Ising model on the hexagonal diamond lattice, with J₁, J₁′, J₂, J₂′, J₃ and h

The infinite hexagonal diamond lattice has sites (1,0,−1), (0,0,0), (0,0,3), (1,0,4), repeated with periods (1,1,0), (−1,2,0) and (0,0,8), with metric R² = 8x² + 8xy + 8y² + z². Each site has a spin σ = ±1, and H = Σ J σᵢσⱼ − Σ h σᵢ, counting each pair once, with couplings labelled by symmetry class.

class | R² | example | pairs per site
1 | 9 | (1,0,−1) to (0,0,0), Δz = ±1 | 3/2
1′ | 9 | (0,0,0) to (0,0,3), Δz = ±3 | 1/2
2 | 24 | (0,0,0) to (1,1,0), Δz = 0 | 3
2′ | 24 | (0,0,0) to (1,0,4), Δz = ±4 | 3
3 | 25 | (0,0,−5) to (0,0,0) | 1/2

Bound the ground-state energy per site, E₀, for (J₁, J₁′, J₂, J₂′, J₃, h) = (−8, 8, 3, 1, 2, 18), (5, 4, 3, 2, 2, 19), (12, 6, 2, 4, −5, 73) and (6, 2, 1, 4, 7, 32).

With spatial averages M = ⟨σ⟩ and C = ⟨σᵢσⱼ⟩, the energy per site is E = (3/2)J₁C₁ + (1/2)J₁′C₁′ + 3J₂C₂ + 3J₂′C₂′ + (1/2)J₃C₃ − hM. An inequality that holds in every state of a small cluster can be averaged over all the cluster's symmetry images. That makes it a linear constraint on these moments in any configuration, periodic or not. Below, a, b, c, … are the values on a cluster's sites, in order, and brackets give the classes of their pairs. Each step adds a constraint that the last optimum violates, and minimizes E again. The steps were picked from a wider search, with the final certificate known.

For (−8, 8, 3, 1, 2, 18), E = −18M − 12C₁ + 4C₁′ + 9C₂ + 3C₂′ + C₃. Term by term, E ≥ −47 at the moments (M, C₁, C₁′, C₂, C₂′, C₃) = (1, 1, −1, −1, −1, −1).
On the pair a (0,0,0), b (1,1,0) [in class 2], L₁ = ⟨(1−a)(1−b)⟩ = 1 − 2M + C₂ ≥ 0. It was −2 at the last optimum; now linear programming gives E ≥ −29 at (1, 1, −1, 1, −1, −1).
On (0,0,−5), (0,0,0) [in class 3], L₂ = ⟨(1−a)(1−b)⟩ = 1 − 2M + C₃ ≥ 0. It was −2, but (0, 1, −1, −1, −1, −1) still reaches −29.
On the triangle a (1,0,−1), b (0,0,0), c (1,1,0) [ab, ac in class 1; bc in 2], ⟨(b+c−a)²⟩ = 3 − 4C₁ + 2C₂ ≥ 1, as the sum is odd, so L₃ = 1 − 2C₁ + C₂ ≥ 0. It was −2; now E ≥ −27 at (1, 1, −1, 1, −1, 1).
On (0,0,0), (0,0,3) [in class 1′], L₄ = ⟨(1−a)(1−b)⟩ = 1 − 2M + C₁′ ≥ 0. It was −2; now E ≥ −19 at (1, 1, 1, 1, −1, 1).
On (0,0,0), (1,0,4) [in class 2′], L₅ = ⟨(1−a)(1−b)⟩ = 1 − 2M + C₂′ ≥ 0. It was −2; now E ≥ −17 at (0, 0, −1, −1, −1, −1).
On (1,0,−4), (0,0,0), (1,1,0) [bc in 2; ab, ac in 2′], (a+b+c)² ≥ 1 gives L₆ = 1 + C₂ + 2C₂′ ≥ 0. It was −2; now E ≥ −47/3 at (1/3, 1/3, −1/3, −1/3, −1/3, −1/3).
On the tetrahedron a (1,0,−1), b (2,−1,0), c (0,0,0), d (1,1,0) [ab, ac, ad in 1; bc, bd, cd in 2], ⟨(b+c+d−a−1)²⟩ = 5 − 4M − 6C₁ + 6C₂ ≥ 1, so L₇ = 2 − 2M − 3C₁ + 3C₂ ≥ 0. It was −2/3; now E ≥ −29/2 at (1/4, 1/2, −1/2, 0, −1/2, −1/2).
On the regular tetrahedron a (2,−1,0), b (0,0,0), c (1,1,0), d (1,0,4) [ab, ac, bc in 2; ad, bd, cd in 2′], ⟨(a+b+c+d−1)²⟩ = 5 − 8M + 6C₂ + 6C₂′ ≥ 1, so L₈ = 2 − 4M + 3C₂ + 3C₂′ ≥ 0. It was −1/2; now E ≥ −43/3 at (1/3, 5/9, −1/3, 1/9, −1/3, −1/3).
The certificate is E + 43/3 = L₂ + 4L₃ + 4L₄ + 2L₅ + (4/3)L₇ + (1/3)L₈, in which no term is negative. From above, a search of periodic cells suggests σ = −1 only where 4x + 4y + 3z ≡ 0, 1, 4, 21 mod 24 (24-site cell). Per cell 8 of 36, 8 of 12, 32 of 72, 48 of 72 and 8 of 12 pairs are antiparallel, which matches the optimum, so E₀ = −43/3.
Relative to the ordering energy (a uniformly random configuration’s energy minus this one’s), 43/3, the gap went 228%, 102%, 102%, 88%, 33%, 19%, 9.3%, 1.2%, 0, and dropping one constraint reopens it to 4.7% (L₂), 15% (L₃), 47% (L₄), 19% (L₅), 4.7% (L₇) or 1.2% (L₈). For general couplings the multipliers are J₃/2 on L₂, (J₁′ + 6J₂′ + J₃ − 2J₁ − 2J₂ − h)/2 on L₃, J₁′/2 on L₄, (h − J₁ − J₁′ − 4J₂ − J₃)/2 on L₅, (J₁ − 2J₁′ + 4J₂ − 12J₂′ − 2J₃ + 2h)/6 on L₇ and (J₁ + J₁′ + 4J₂ + 6J₂′ + J₃ − h)/6 on L₈. Varying h alone, the proof holds for 14 ≤ h ≤ 20. Above 20 the structure is beaten by σ = +1 everywhere, with moments (1, 1, 1, 1, 1, 1).

For (5, 4, 3, 2, 2, 19), E = −19M + (15/2)C₁ + 2C₁′ + 9C₂ + 6C₂′ + C₃. With L₁ to L₈, E ≥ −35/2 at (0, −1, −1, −1, 1/3, −1).
On a (1,0,−1), b (0,0,0), c (0,0,3), d (1,0,4) [ab, cd in 1; bc in 1′; ac, bd in 2′; ad in 3], ⟨(a+b+c+d−1)²⟩ = 5 − 8M + 4C₁ + 2C₁′ + 4C₂′ + 2C₃ ≥ 1, so L₉ = 2 − 4M + 2C₁ + C₁′ + 2C₂′ + C₃ ≥ 0. It was −4/3; now E ≥ −97/6 at (0, −1, −1, −1, 1/3, 1/3).
On the sites of L₇, ⟨(a+b+c+d−1)²⟩ = 5 − 8M + 6C₁ + 6C₂ ≥ 1, so L₁₀ = 2 − 4M + 3C₁ + 3C₂ ≥ 0. It was −4; now E ≥ −19/2 at (1/2, 0, 0, 0, 0, 0).
On the centred tetrahedron a (1,0,−4), b (1,0,−1), c (2,−1,0), d (0,0,0), e (1,1,0) [bc, bd, be in 1; ab in 1′; cd, ce, de in 2; ac, ad, ae in 2′], ⟨(a+b+c+d+e−2)²⟩ = 9 − 20M + 6C₁ + 2C₁′ + 6C₂ + 6C₂′ ≥ 1, so L₁₁ = 4 − 10M + 3C₁ + C₁′ + 3C₂ + 3C₂′ ≥ 0. It was −1; now E ≥ −37/4 at (1/4, 0, −1/2, −1/3, 0, −1/2).
The certificate is E + 37/4 = (1/16)L₂ + (13/16)L₄ + (9/8)L₈ + (15/16)L₉ + (13/8)L₁₀ + (1/4)L₁₁. Take σ = −1 only where 7x − y + 12z ≡ 0, 3, 6, 10, 13, 16 mod 24 (32-site cell). Per cell 24 of 48, 12 of 16, 64 of 96, 48 of 96 and 12 of 16 pairs are antiparallel, which matches the optimum, so E₀ = −37/4.
Relative to the ordering energy, 37/4, the gap went 89%, 75%, 2.7%, 0, and dropping one constraint reopens it to 0.30% (L₂), 3.4% (L₄), 8.6% (L₈), 14% (L₉), 47% (L₁₀) or 2.7% (L₁₁). As M = 1/4 − (3/16)L₂ + (1/16)L₄ + (1/8)L₈ + (3/16)L₉ + (1/8)L₁₀ − (1/4)L₁₁, any configuration within ε of E₀ has 1/4 − 3ε ≤ M ≤ 1/4 + (1/5)ε.

For (12, 6, 2, 4, −5, 73), E = −73M + 18C₁ + 3C₁′ + 6C₂ + 12C₂′ − (5/2)C₃. With L₁ to L₁₁, E ≥ −121/2 at (1, −1/3, 1, 1, 1, 1).
On (1,0,−1), (0,0,0) [in class 1], L₁₂ = ⟨(1−a)(1−b)⟩ = 1 − 2M + C₁ ≥ 0. It was −4/3; now E ≥ −77/2 at (3/5, 1/5, 1/5, 1/5, 1/5, 1).
The certificate is E + 77/2 = (9/2)L₁ + (5/2)L₄ + (21/2)L₅ + (1/2)L₁₁ + (33/2)L₁₂ + (5/2)(1 − C₃). Take σ = −1 only where 2x + z ≡ 0 mod 5 (20-site cell). Per cell 12 of 30, 4 of 10, 24 of 60, 24 of 60 and 0 of 10 pairs are antiparallel, which matches the optimum, so E₀ = −77/2.
Relative to the ordering energy, 77/2, the gap went 57%, 0, and dropping one constraint reopens it to 2.6% (L₁), 10% (L₄), 36% (L₅), 1.3% (L₁₁) or 57% (L₁₂). The simpler choice of σ = −1 only where 8x − z ≡ 0, 5 mod 24 (12-site cell) has moments (2/3, 1/3, 1/3, 1/3, 1/3, 1), so the certificate's nonzero term is L₁₁ = 2/3, and it lies (1/2)·(2/3) = 1/3 above the lower bound.

For (6, 2, 1, 4, 7, 32), E = −32M + 9C₁ + C₁′ + 3C₂ + 12C₂′ + (7/2)C₃. With L₁ to L₁₂, E ≥ −35/2 at (1/3, −1/3, 1, 1/9, −1/3, −1/3).
On the tetrahedron a (1,0,−1), b (0,0,0), c (1,1,0), d (1,0,4) [ab, ac in 1; bc in 2; bd, cd in 2′; ad in 3], ⟨(a+b+c+d−1)²⟩ = 5 − 8M + 4C₁ + 2C₂ + 4C₂′ + 2C₃ ≥ 1, so L₁₃ = 2 − 4M + 2C₁ + C₂ + 2C₂′ + C₃ ≥ 0. It was −8/9; now E ≥ −345/22 at (5/11, −1/11, 3/11, 3/11, −1/11, −1/11).
On a (0,0,−5), b (0,−1,−1), c (1,0,−1), d (−1,1,−1), e (0,0,0), f (0,0,3), g (0,−1,4), k (1,0,4), l (−1,1,4), m (0,0,8), add these lines, whose means follow the arrows:
  −7(b + c + d + g + k + l) − 8(a + m) − 9(e + f) → −76M
  4(be + ce + de + fg + fk + fl) → 24C₁
  2ef → 2C₁′
  2(bc + bd + cd + gk + gl + kl) → 12C₂
  4(ab + ac + ad + gm + km + lm) + bf + cf + df + eg + ek + el → 30C₂′
  4(ae + fm) + 2(bg + ck + dl) → 14C₃
Over 2¹⁰ states the least sum is −34, so L₁₄ = 17 − 38M + 12C₁ + C₁′ + 6C₂ + 15C₂′ + 7C₃ ≥ 0. It was −16/11; now E ≥ −91/6 at (1/3, −1/3, 1/3, 1/3, −1/3, 1/3).
The certificate is E + 91/6 = (205/48)L₅ + (25/48)L₉ + (1/8)L₁₁ + (7/3)L₁₂ + (1/2)L₁₃ + (17/48)L₁₄. Take σ = −1 only where 8x + 3z ≡ 0, 1, 8, 9 mod 24 (12-site cell). Per cell 12 of 18, 2 of 6, 12 of 36, 24 of 36 and 2 of 6 pairs are antiparallel, which matches the optimum, so E₀ = −91/6.
Relative to the ordering energy, 91/6, the gap went 15%, 3.4%, 0, and dropping one constraint reopens it to 29% (L₅), 4.8% (L₉), 0.73% (L₁₁), 15% (L₁₂), 1.1% (L₁₃) or 3.4% (L₁₄). The simpler choice of σ = −1 only where x − y + 3z ≡ 0 mod 6 (8-site cell) has moments (1/2, 0, 0, 1/3, 0, 0), so the certificate's nonzero term is L₁₃ = 1/3, and it lies (1/2)·(1/3) = 1/6 above the lower bound.

The searches whose results were kept took 0.9 s.